LiHe₆¹⁴⁺ as a centred hexagon: a lower bound from the local energy of a combination of Slater functions

An electron moves around these fixed nuclei, with positions (x, y, z) in bohr:
  1: charge 3 at (0, 0, 0)
  2: charge 2 at (0.6, 0, 0)
  3: charge 2 at (0.3, 0.52, 0)
  4: charge 2 at (−0.3, 0.52, 0)
  5: charge 2 at (−0.6, 0, 0)
  6: charge 2 at (−0.3, −0.52, 0)
  7: charge 2 at (0.3, −0.52, 0)
E is the ground-state energy. In atomic units, without the constant repulsion between the nuclei, H = −∇²/2 + V, where V is the sum over the nuclei of −(charge)/(distance from the nucleus). Write Δ for ∇².
A variational calculation with many Gaussians gives E ≈ −24.05 (computed). The task is to prove a lower bound without a basis set.

Terms that are alike share a coefficient, and are written as sums:
  Σ is over all the nuclei
  Σ_A is over nucleus 1
  Σ_B is over nuclei 2, 3, 4, 5, 6 and 7
  Σ_K is over the pairs (1, 2), (1, 3), (1, 4), (1, 5), (1, 6) and (1, 7), 0.60 apart
  Σ_L is over the pairs (2, 3), (2, 7), (3, 4), (4, 5), (5, 6) and (6, 7), 0.60 apart
  Σ_T is over the triples (1, 2, 3), (1, 2, 7), (1, 3, 4), (1, 4, 5), (1, 5, 6) and (1, 6, 7)
Inside a sum, a, b and d are the electron's distances from the first, second and third nucleus. So |∇a| = 1 and Δa = 2/a, and c = ∇a·∇b is the cosine of the angle between the directions to the two nuclei. Also r² = x² + y² + z².

For a positive function P, which may have cusps but no kink across a surface, the local energy of φ = P is
  W = Hφ/φ = V − ΔP/(2P).
For any state ψ, integration by parts gives ⟨ψ|H − W|ψ⟩ = ∫|∇ψ − ψ∇φ/φ|²/2 ≥ 0, so E ≥ inf W (Barta's inequality). If P is a linear combination of fixed functions, W ≥ a given bound is one linear constraint on the coefficients for each point, so the best bound comes from linear programs, and needs no integrals. Only a few constraints are active. Adding a multiple of f to P changes W at the rate ((V − W)f − Δf/2)/P. The sum of these rates, weighted by the active constraints' Lagrange multipliers, is the rate at which the best bound starts to change, so it gives the coefficient's sign. The exception is an f that outgrows P far away, as a negative coefficient would then make P negative. Limits are for ε → 0⁺. Where W diverges, the constraint is that its leading coefficient is not negative, and the rates are those of that coefficient. The rates use the printed coefficients. Multipliers and optimized values are only computed. The multipliers add up to 1, apart from those where W diverges, and negligible ones are left out. “Proved” means that P > 0 and W ≥ the bound were verified for all configurations by interval arithmetic on boxes, with 1/r as a coordinate far away, and with each pole bounded through its coefficient. Proved bounds are rounded down, and the gaps and their percentages come from the bounds and E as printed.

Far away, W tends to −k²/2 if P falls off as exp(−kr), so the bound can only approach E if k ≤ √(−2E) ≈ 6.94. Start with equal orbitals on all the nuclei, P = Σ(exp(−6.3a)). At a nucleus, W has a pole with coefficient 6.3/P minus the charge. For one nucleus of each kind:
  nucleus 1: P ≈ 1.137, coefficient 2.541
  nucleus 2: P ≈ 1.072, coefficient 3.877
No pole is negative, and E ≥ −33.4 is proved, which leaves a gap of 9.4 to the computed E. W is lowest at (0, 0.29, 0), 0.29 from nucleus 1, which is constraint (1).

Each new term comes from a scan of simple ones, with exponents and constants sized from the variational calculation. Every candidate in turn is added, with all the coefficients roughly optimized, and is set aside if that fails or makes them very large. One of the rest is picked by how close its bound comes to the computed E, with a penalty for a long formula. The other candidates shown are sampled afterwards, favouring those that gain, but leaving out any that beat it or nearly tie. Pairs of the candidates shown are tried too, though some may be skipped. A pair is kept only if it looks clearly better than those tried that include the term picked and have no tiny coefficient. The search also tries dropping a term that it added earlier. These tries are reported only when they are adopted.

Round 1. About 70 candidates are tried for a term βf, including these:
  f = exp(−6.3√(0.5 + r²)), Δf = (39.69r²/(0.5 + r²) + 6.3r²/((0.5 + r²)√(0.5 + r²)) − 18.9/√(0.5 + r²)) exp(−6.3√(0.5 + r²)).
  f = Σ_K(a exp(−6.3b)), Δf = Σ_K((2/a − 12.6a/b + 39.69a − 12.6c) exp(−6.3b)). It outgrows P far away, so β ≥ 0.
  f = exp(−6.3√(0.1 + r²)), Δf = (39.69r²/(0.1 + r²) + 6.3r²/((0.1 + r²)√(0.1 + r²)) − 18.9/√(0.1 + r²)) exp(−6.3√(0.1 + r²)).
  f = Σ_L(exp(−3.15a − 3.15b)), Δf = Σ_L((−6.3/a − 6.3/b + 19.845(1 + c)) exp(−3.15a − 3.15b)).
  f = Σ_A(a exp(−20a)), Δf = Σ_A((2/a − 80 + 400a) exp(−20a)).
  f = Σ_B(a exp(−6.3a)), Δf = Σ_B((2/a − 25.2 + 39.69a) exp(−6.3a)). It outgrows P far away, so β ≥ 0.
With all the coefficients optimized again:
  f | rate at (1) | best β | bound
  exp(−6.3√(0.5 + r²)) | 0.23 | 58 | −27.7
  Σ_K(a exp(−6.3b)) | −4.0 | no gain (meaning under about 1% of what is left to gain)
  exp(−6.3√(0.1 + r²)) | 2.0 | 7.1 | −29.7
  Σ_L(exp(−3.15a − 3.15b)) | 2.4 | 0.85 | −32.7
  Σ_A(a exp(−20a)) | −0.16 | −8.0 | −32.3
  Σ_B(a exp(−6.3a)) | 1.3 | 2.3 | −32.3
Keep exp(−6.3√(0.5 + r²)), so that P = Σ(exp(−6.3a)) + β exp(−6.3√(0.5 + r²)).
With β = 60, E ≥ −27.8 is proved, which leaves a gap of 3.8.
At the optimum, the active constraints are:
  (1) (0.127, 0, 0), 0.13 from nucleus 1: multiplier 0.51
  (2) (0, 0.39, 0), 0.33 from nuclei 3 and 4: multiplier 0.49

Round 2. About 70 candidates are tried for a term γf, including these:
  f = Σ_B(a exp(−6.3a)). It outgrows P far away, so γ ≥ 0.
  f = Σ_K(exp(−3.15a − 6.3b)), Δf = Σ_K((−6.3/a − 12.6/b + 9.9225(5 + 4c)) exp(−3.15a − 6.3b)).
  f = Σ_B(exp(−10a)), Δf = Σ_B((100 − 20/a) exp(−10a)).
  f = Σ_K(exp(−3.15a − 3.15b)), Δf = Σ_K((−6.3/a − 6.3/b + 19.845(1 + c)) exp(−3.15a − 3.15b)).
  f = Σ_K(exp(−6.3a)/(0.3 + b)), Δf = Σ_K((−12.6/(a(0.3 + b)) + 39.69/(0.3 + b) − 2/(b(0.3 + b)²) + 12.6c/(0.3 + b)² + 2/(0.3 + b)³) exp(−6.3a)).
  f = Σ_K(exp(−6.3a − 3.15b)), Δf = Σ_K((−12.6/a − 6.3/b + 9.9225(5 + 4c)) exp(−6.3a − 3.15b)).
  f = Σ_K(exp(−1.26a − 5.04b)), Δf = Σ_K((−2.52/a − 10.08/b + 1.5876(17 + 8c)) exp(−1.26a − 5.04b)).
With all the coefficients optimized again:
  f | rates at (1), (2) | weighted sum | best γ | bound
  Σ_B(a exp(−6.3a)) | −1.1, 0.63 | −0.25 | no gain
  Σ_K(exp(−3.15a − 6.3b)) | 0.073, 0.61 | 0.34 | 1.4 | −27.4
  Σ_B(exp(−10a)) | −0.76, −2.3 | −1.5 | −0.48 | −27.2
  Σ_K(exp(−3.15a − 3.15b)) | 2.6, 1.9 | 2.3 | 3.4 | −26.0
  Σ_K(exp(−6.3a)/(0.3 + b)) | 35, −3.7 | 16 | 0.30 | −26.7
  Σ_K(exp(−6.3a − 3.15b)) | 5.3, −0.15 | 2.6 | 3.3 | −26.7
  Σ_K(exp(−1.26a − 5.04b)) | −2.0, 1.2 | −0.43 | no gain
Keep Σ_K(exp(−3.15a − 3.15b)), so that P = Σ(exp(−6.3a)) + β exp(−6.3√(0.5 + r²)) + γ Σ_K(exp(−3.15a − 3.15b)).
With γ = 4 and β = 70, E ≥ −25.99 is proved, which leaves a gap of 1.9.
At the optimum, the active constraints are:
  (1) (0, 0.65, 0), 0.33 from nuclei 3 and 4: multiplier 0.91
  (2) (0, 0, 0.13), 0.13 from nucleus 1: multiplier 0.09

Round 3. About 70 candidates are tried for a term δf, including these:
  f = Σ_B(exp(−6.3a)/(1 + a)), Δf = Σ_B((−12.6/(a(1 + a)) + 39.69/(1 + a) − 2/(a(1 + a)²) + 12.6/(1 + a)² + 2/(1 + a)³) exp(−6.3a)).
  f = Σ_K(exp(−3.15a − 6.3b)).
  f = Σ_L((a − b)² exp(−3.15a − 3.15b)), Δf = Σ_L((4(a − b)/a − 6.3(a − b)²/a − 4(a − b)/b − 6.3(a − b)²/b + 4(1 − c) + 19.845(1 + c)(a − b)²) exp(−3.15a − 3.15b)).
  f = Σ_B(a² exp(−20a)), Δf = Σ_B((6 − 120a + 400a²) exp(−20a)).
  f = Σ_A(a³ exp(−6.3a)), Δf = Σ_A((12a − 50.4a² + 39.69a³) exp(−6.3a)). It outgrows P far away, so δ ≥ 0.
With all the coefficients optimized again:
  f | rates at (1), (2) | weighted sum | best δ | bound
  Σ_B(exp(−6.3a)/(1 + a)) | −0.56, −0.63 | −0.57 | −0.77 | −25.19
  Σ_K(exp(−3.15a − 6.3b)) | −0.30, −0.26 | −0.30 | −4.2 | −25.04
  Σ_L((a − b)² exp(−3.15a − 3.15b)) | −0.45, −0.033 | −0.41 | −5.6 | −25.42
  Σ_B(a² exp(−20a)) | −0.015, −0.00037 | −0.014 | −79 | −25.84
  Σ_A(a³ exp(−6.3a)) | 0.031, −0.053 | 0.023 | 1.1 | −25.94
Keep Σ_K(exp(−3.15a − 6.3b)), so that P = Σ(exp(−6.3a)) + β exp(−6.3√(0.5 + r²)) + γ Σ_K(exp(−3.15a − 3.15b)) + δ Σ_K(exp(−3.15a − 6.3b)).
With δ = −4.2, γ = 7 and β = 70, E ≥ −25.08 is proved, which leaves a gap of 1.0.
At the optimum, the active constraints are:
  (1) (0, 0, 0.18), 0.18 from nucleus 1: multiplier 0.68
  (2) (0, 0.57, 0), 0.30 from nuclei 3 and 4: multiplier 0.2
  (3) (0.47, 0, 0), 0.13 from nucleus 2: multiplier 0.12

Round 4. So far k = 6.3. Try other values in P = Σ(exp(−ka)) + β exp(−k√(0.5 + r²)) + γ Σ_K(exp(−0.5ka − 0.5kb)) + δ Σ_K(exp(−0.5ka − kb)), optimizing the coefficients for each:
  k = 4.9: −25.49
  k = 5.5: −25.29
  k = 6: −25.13
  k = 6.3: −25.04
  k = 6.5: −25.26
  k = 6.9: −26.64
So k stays at 6.3.

Round 5. About 70 candidates are tried for a term ηf, including these:
  f = Σ_K((b − a) exp(−6.3b)), Δf = Σ_K((−2/a + 2/b − 12.6(b − a)/b + 12.6(c − 1) + 39.69(b − a)) exp(−6.3b)).
  f = Σ_K((b² − a²) exp(−10b)), Δf = Σ_K((20a²/b − 60b − 100a² + 40ac + 100b²) exp(−10b)).
  f = Σ_B(a exp(−6.3a)). It outgrows P far away, so η ≥ 0.
  f = Σ_K(exp(−3.15a − 3.15b)/(a + b)), Δf = Σ_K((−6.3/(a(a + b)) − 6.3/(b(a + b)) + 19.845(1 + c)/(a + b) − 2/(a(a + b)²) − 2/(b(a + b)²) + 12.6(1 + c)/(a + b)² + 4(1 + c)/(a + b)³) exp(−3.15a − 3.15b)).
  f = Σ_A(a² exp(−6.3a)), Δf = Σ_A((6 − 37.8a + 39.69a²) exp(−6.3a)). It outgrows P far away, so η ≥ 0.
  f = Σ_B(a² exp(−6.3a)), Δf = Σ_B((6 − 37.8a + 39.69a²) exp(−6.3a)). It outgrows P far away, so η ≥ 0.
  f = Σ_A(a exp(−6.3a)), Δf = Σ_A((2/a − 25.2 + 39.69a) exp(−6.3a)). It outgrows P far away, so η ≥ 0.
With all the coefficients optimized again:
  f | rates at (1), (2), (3) | weighted sum | best η | bound
  Σ_K((b − a) exp(−6.3b)) | −0.020, 0.77, 0.22 | 0.17 | 0.71 | −24.90
  Σ_K((b² − a²) exp(−10b)) | −0.013, 0.55, 1.1 | 0.23 | 0.68 | −24.92
  Σ_B(a exp(−6.3a)) | −0.23, 0.48, −0.021 | −0.063 | no gain
  Σ_K(exp(−3.15a − 3.15b)/(a + b)) | −0.86, −0.57, 3.2 | −0.31 | −0.68 | −24.85
  Σ_A(a² exp(−6.3a)) | −0.045, 0.014, −0.018 | −0.030 | no gain
  Σ_B(a² exp(−6.3a)) | −0.088, 0.12, −0.29 | −0.071 | no gain
  Σ_A(a exp(−6.3a)) | 0.12, −0.027, −0.085 | 0.066 | 1.3 | −25.01
Keep Σ_K(exp(−3.15a − 3.15b)/(a + b)), so that P = Σ(exp(−6.3a)) + β exp(−6.3√(0.5 + r²)) + γ Σ_K(exp(−3.15a − 3.15b)) + δ Σ_K(exp(−3.15a − 6.3b)) + η Σ_K(exp(−3.15a − 3.15b)/(a + b)).
With η = −0.7, δ = −2.8, γ = 7.3 and β = 54, E ≥ −24.87 is proved, which leaves a gap of 0.82.
At the optimum, the active constraints are:
  (1) (0, 0.63, 0), 0.32 from nuclei 3 and 4: multiplier 0.44
  (2) (0, 0, 0.26), 0.26 from nucleus 1: multiplier 0.37
  (3) (0.43, 0, 0), 0.17 from nucleus 2: multiplier 0.19
  (4) (ε, 0, 0), on nucleus 1: the coefficient of 1/ε in W, multiplier 0.68

Round 6. About 70 candidates are tried for a term ζf, including these:
  f = Σ_A(exp(−20a)), Δf = Σ_A((400 − 40/a) exp(−20a)).
  f = Σ_K((b − a) exp(−6.3b)).
  f = Σ_B(a exp(−6.3a)). It outgrows P far away, so ζ ≥ 0.
  f = Σ_L(ab exp(−3.15a − 3.15b)), Δf = Σ_L((2a/b + 2b/a − 6.3a(2 + c) − 6.3b(2 + c) + 2c + 19.845ab(1 + c)) exp(−3.15a − 3.15b)). It outgrows P far away, so ζ ≥ 0.
  f = Σ_B(exp(−6.3a)/(1 + a)).
  f = Σ_T(abd exp(−2.1a − 2.1b − 2.1d)). It outgrows P far away, so ζ ≥ 0.
With all the coefficients optimized again:
  f | rates at (1), (2), (3), (4) | weighted sum | best ζ | bound
  Σ_A(exp(−20a)) | −0.00049, −0.25, −0.013, 2.4 | 1.5 | 0.073 | −24.82
  Σ_K((b − a) exp(−6.3b)) | 0.62, 0.0036, 1.1, −0.016 | 0.47 | 0.69 | −24.63
  Σ_B(a exp(−6.3a)) | 0.64, −0.18, 0.13, −0.036 | 0.22 | no gain
  Σ_L(ab exp(−3.15a − 3.15b)) | 0.16, −0.028, −0.11, −0.021 | 0.025 | no gain
  Σ_B(exp(−6.3a)/(1 + a)) | −0.69, −0.38, 0.65, −0.037 | −0.35 | −0.68 | −24.54
  Σ_T(abd exp(−2.1a − 2.1b − 2.1d)) | 0.057, −0.013, −0.064, −0.025 | −0.0089 | no gain
Keep Σ_B(exp(−6.3a)/(1 + a)), so that P = Σ(exp(−6.3a)) + β exp(−6.3√(0.5 + r²)) + γ Σ_K(exp(−3.15a − 3.15b)) + δ Σ_K(exp(−3.15a − 6.3b)) + η Σ_K(exp(−3.15a − 3.15b)/(a + b)) + ζ Σ_B(exp(−6.3a)/(1 + a)).
With ζ = −0.68, η = −0.7, δ = −0.2, γ = 3.9 and β = 37, E ≥ −24.55 is proved, which leaves a gap of 0.50.

In all, P = Σ(exp(−6.3a)) + 37 exp(−6.3√(0.5 + r²)) + 3.9 Σ_K(exp(−3.15a − 3.15b)) − 0.2 Σ_K(exp(−3.15a − 6.3b)) − 0.7 Σ_K(exp(−3.15a − 3.15b)/(a + b)) − 0.68 Σ_B(exp(−6.3a)/(1 + a))
gives E ≥ −24.55. The gap is 2.1% of the binding energy, −E.